The Neumann gap of a polyomino of 23 squares

· A · · · · ·
· B C D E · ·
· F G H I J K
L M N O P · ·
Q R S T · · ·
U V · · · · ·
· W · · · · ·

With ∂ψ/∂n = 0 on the boundary of these 23 unit squares, the continuum −∇² has λ₁ = 0. Bound λ₂. Where does the comparison with a graph lose?

Bounds are rounded outwards (lower ones down, upper ones up). Widths come from the printed bounds.

Let m be the mean of ψ on a square. Over adjacent pairs, Σ(m − m′)² ≤ ∫|∇ψ|², and the variance within the squares is at most ∫|∇ψ|²/π². Adding the variances between and within them gives 1/λ₂ ≤ 1/a + 1/π², where a is the gap of the squares' graph Laplacian.

Dropping BF, DH, EI, MN, NO, OP, QR, RS, ST and UV leaves a tree. Join every pair of squares by its path. By Cauchy–Schwarz, 23/a is at most the largest total length of the paths through one link.

link | smaller side | sizes | each side's summed distances to it | total length
FG | FLMQRUVW | 8, 15 | 19, 32 | 8×15 + 15×19 + 8×32 = 661
FM | LMQRUVW | 7, 16 | 12, 47 | 7×16 + 16×12 + 7×47 = 633
GH | HIJKOPT | 7, 16 | 11, 41 | 7×16 + 16×11 + 7×41 = 575
CG | ABCDE | 5, 18 | 6, 48 | 5×18 + 18×6 + 5×48 = 438
HI | IJKP | 4, 19 | 4, 60 | 4×19 + 19×4 + 4×60 = 392
LM | LQU | 3, 20 | 3, 69 | 3×20 + 20×3 + 3×69 = 327
MR | RVW | 3, 20 | 3, 69 | 3×20 + 20×3 + 3×69 = 327
LQ | QU | 2, 21 | 1, 89 | 2×21 + 21×1 + 2×89 = 241
RV | VW | 2, 21 | 1, 89 | 2×21 + 21×1 + 2×89 = 241
IJ | JK | 2, 21 | 1, 80 | 2×21 + 21×1 + 2×80 = 223
BC | AB | 2, 21 | 1, 69 | 2×21 + 21×1 + 2×69 = 201
CD | DE | 2, 21 | 1, 69 | 2×21 + 21×1 + 2×69 = 201
HO | OT | 2, 21 | 1, 65 | 2×21 + 21×1 + 2×65 = 193
GN | NS | 2, 21 | 1, 56 | 2×21 + 21×1 + 2×56 = 175
QU | U | 1, 22 | 0, 110 | 22 + 110 = 132
VW | W | 1, 22 | 0, 110 | 22 + 110 = 132
JK | K | 1, 22 | 0, 101 | 22 + 101 = 123
AB | A | 1, 22 | 0, 90 | 22 + 90 = 112
DE | E | 1, 22 | 0, 90 | 22 + 90 = 112
OT | T | 1, 22 | 0, 86 | 22 + 86 = 108
IP | P | 1, 22 | 0, 82 | 22 + 82 = 104
NS | S | 1, 22 | 0, 77 | 22 + 77 = 99

So a ≥ 23/661 and λ₂ ≥ 0.0346. The full Laplacian has the diagonal (1, 3, 3, 3, 2, 3, 4, 4, 4, 2, 1, 2, 4, 4, 4, 2, 3, 4, 3, 2, 2, 3, 1). With 0.175 taken off it, the pivots are 0.825, 1.61, 2.20, 2.37, 1.40, 1.99, 2.34, 2.48, 2.28, 1.39, 0.104, 1.83, 2.28, 1.83, 0.689, −14.7, 2.18, 2.86, 2.26, 1.48, 1.25, 1.22, 0.0048. Only P's is negative, so a > 0.175 and λ₂ ≥ 0.171. From above, try a bilinear ψ with these corner values:

  ·   4   4   ·   ·   ·   ·   ·
  ·   3   4   7  11  12   ·   ·
  ·   1   2   6  10  14  20  22
−11  −6  −2   3   8  13  20  22
−12 −11  −6  −1   5   9   ·   ·
−16 −15 −11  −2   0   ·   ·   ·
−18 −18 −19   ·   ·   ·   ·   ·
  · −21 −21   ·   ·   ·   ·   ·

Summed from A to W, ∫|∇ψ|² = (4 + 30 + 88 + 102 + 48 + 228 + 196 + 160 + 136 + 256 + 24 + 124 + 244 + 246 + 256 + 196 + 102 + 244 + 364 + 166 + 40 + 220 + 40)/6 = 1757/3, ∫ψ² = (508 + 240 + 856 + 2652 + 4992 + 168 + 280 + 1720 + 4624 + 10228 + 15888 + 3658 + 1528 + 204 + 634 + 2854 + 6612 + 4282 + 1078 + 88 + 10120 + 9034 + 14062)/36 = 48155/18 and ∫ψ = 7/4. Without its mean, ψ gives λ₂ ≤ 0.219. On triangles of diameter h, Crouzeix–Raviart elements with Liu's correction, and conforming linear ones, give these lower and upper bounds:

h | edges | lower | upper | width/upper | time
1 | 152 | 0.186 | 0.219 | 15% | 10 ms
1/2 | 580 | 0.195 | 0.208 | 6.3% | 30 ms
1/4 | 2264 | 0.1987 | 0.2035 | 2.4% | 50 ms
1/8 | 8944 | 0.2001 | 0.2020 | 0.94% | 0.4 s (also bounding λ₃ to λ₆)

Test each step on an accurate normalized trial state, of energy 0.2010 (uncertified). Its Σ(m − m′)² is 0.175, which is 87% of that energy. Its means carry 98.4% of the norm, and their Rayleigh quotient on the graph is 0.178, against a ≈ 0.176. The largest jumps in m are 0.12 at IJ, 0.11 at RS, 0.11 at RV and 0.10 at FM.